The ground-state spin of Fe₈ as a sulfide-bridged doubly bridged double cubane

All 8 sites are Fe²⁺ (s = 2). H = Σ J Sᵢ·Sⱼ over 14 bonds (model values, cm⁻¹):
J = 100 on 1–2, 1–4, 2–3, 3–6, 4–5, 5–6, 7–8
J = 50 on 1–3, 2–4, 3–4, 5–7, 5–8, 6–7, 6–8
Without diagonalizing, which total spin from 0 to 16 has the least energy E(S)? M is the total Sᶻ.

Bounds are rounded outwards (lower ones down, upper ones up). Differences and the percentage come from the printed bounds.

Lieb–Mattis fails on the loop 1–2–3–1, with its 3 antiferromagnetic bonds. A best collinear state turns 2, 4, 6, 7 down and frustrates 1–3, 2–4, 5–8, 6–7, for an energy −4200 + 2×800 = −2600 and |M| = 0.

S(A) sums the spins on the sites A, and a ⊗ b → c gives the sizes of two spins and of their sum. In a coupled state Sᵢ acts as gᵢS(A) (projection theorem), with g = 1 at first. Joining A to B adds the energy K times the product S(A)·S(B), where K = Σ J gᵢgⱼ over the bonds between them:
  Align S(1,3) to 4: g = 1/2, inner bonds 50×4 = 200.
  Align S(4,6) to 4: g = 1/2.
  S(4,6) with S₅, 4 ⊗ 2 → 2: product (6 − 20 − 6)/2 = −10, K = 2×100×(1/2) = 100, energy −1000; g scales by (20 − 10)/6 = 5/3 and −2/3.
  S₇ with S₈, 2 ⊗ 2 → 0: product (0 − 6 − 6)/2 = −6, K = 100, energy −600.
  S₂ with S(4,5,6), 2 ⊗ 2 → 4: product (20 − 6 − 6)/2 = 4, K = 50×(5/6) = 125/3, energy 500/3; g scales by 1/2 and 1/2.
  S(1,3) with S(2,4,5,6), 4 ⊗ 4 → 0: product (0 − 20 − 20)/2 = −20, K = 2×100×(1/2)×(1/2) + 2×100×(5/12)×(1/2) + 50×(5/12)×(1/2) = 1225/12, energy −6125/3.
So min E ≤ 200 − 1000 − 600 + 500/3 − 6125/3 = −3275, with S = 0. A matrix-product state certifies E(0) ≤ −3333.7. Any sector with a lower bound above that is out.

Split H − 150M into solvable pieces, whose minima add up to a lower bound. M′ is a piece's own M:
  50 S₁·S₂ − 50M′ is least at 2 ⊗ 2 → 0: 50×(−6) − 50×0 = −300
  25 S₃·S₆ − 50M′ is least at 2 ⊗ 2 → 1: 25×(−5) − 50×1 = −175; likewise S₄·S₅
  50 S₇·S₈ − 50M′ is least at 2 ⊗ 2 → 0: 50×(−6) − 50×0 = −300
  50 S₃·S(2,6) is least at 2 ⊗ 4 → 2: 50×(−10) = −500; likewise S₄·S(1,5)
  25 S₅·S(4,6) is least at 2 ⊗ 4 → 2: 25×(−10) = −250; likewise S₆·S(3,5)
  25 S(1,2,3,4)² − 100M′ is least at spin 1: 25×2 − 100×1 = −50
  25 S(5,6,7,8)² − 100M′ is least at spin 1: 25×2 − 100×1 = −50
Bonds in several pieces get their full J: 2×50 = 100 on 1–2, 1–4, 7–8; 50 + 2×25 = 100 on 3–6, 5–6 (and bonds equivalent by symmetry). The pieces' fields total 100 + 50 = 150 on every site. Subtract the squares' s(s+1) terms, 1200. The sum is −300 − 2×175 − 300 − 2×500 − 2×250 − 50 − 50 − 1200 = −3750, so at M = S, E(S) ≥ −3750 + 150S. That reaches −3333.7 at S ≈ 2.78, and excludes S ≥ 3.

A moment bound minimizes ⟨H⟩ requiring only ⟨O†O⟩ ≥ 0 for spin polynomials O of a given degree (at degree 3, scalars and vectors on connected sites), and that S² acts as S(S+1) in the moments used. Optimality adds two facts about a sector's lowest state: ⟨[H, Sᵢ·Sⱼ×Sₖ]⟩ = 0, and ⟨[O, [H, O]]⟩ ≥ 0 for O = Σ c Sᵢ·Sⱼ. Certified bounds on E(S) (costs are for S = 0), with a dash where one wasn't run:
S | multiplets | degree 1 (13 moments, <0.1 s) ≥ | degree 2 (161, 0.1 s) ≥ | + optimality (161, 0.2 s) ≥ | + degree 3 (777, 2 s) ≥ | trial ≤
0 | 1085 | −3900.1 | −3339.3 | −3337.4 | −3333.8 | −3333.7
1 | 3080 | −3851.7 | −3277.5 | −3275.1 | −3268.5 | −3262.1
2 | 4600 | −3754.9 | −3165.6 | – | – | –
3 | 5460 | −3609.7 | −3003.7 | – | – | –
The spins not listed are already excluded.

Degree 1 removes none; degree 2 removes S = 1 and 2. E(0) is enclosed to 0.1 cm⁻¹ (0.0030% of 3333.7). So the ground state has S = 0, as the collinear state suggests. The lowest level of another spin lies between −3268.5 + 3333.7 = 65.2 and −3262.1 + 3333.8 = 71.7 cm⁻¹ higher.

Uncertified, symmetrized ⟨Sᵢ·Sⱼ⟩ at S = 0 in the last relaxation (trial state in brackets), for one bond of each symmetry class: −5.03 (−5.03) on 1–2, 3.75 (3.75) on 1–3, −4.74 (−4.74) on 1–4, −3.93 (−3.94) on 3–4, −4.83 (−4.83) on 3–6, −4.95 (−4.95) on 5–6, 0.00 (0.00) on 5–7, −6.00 (−6.00) on 7–8.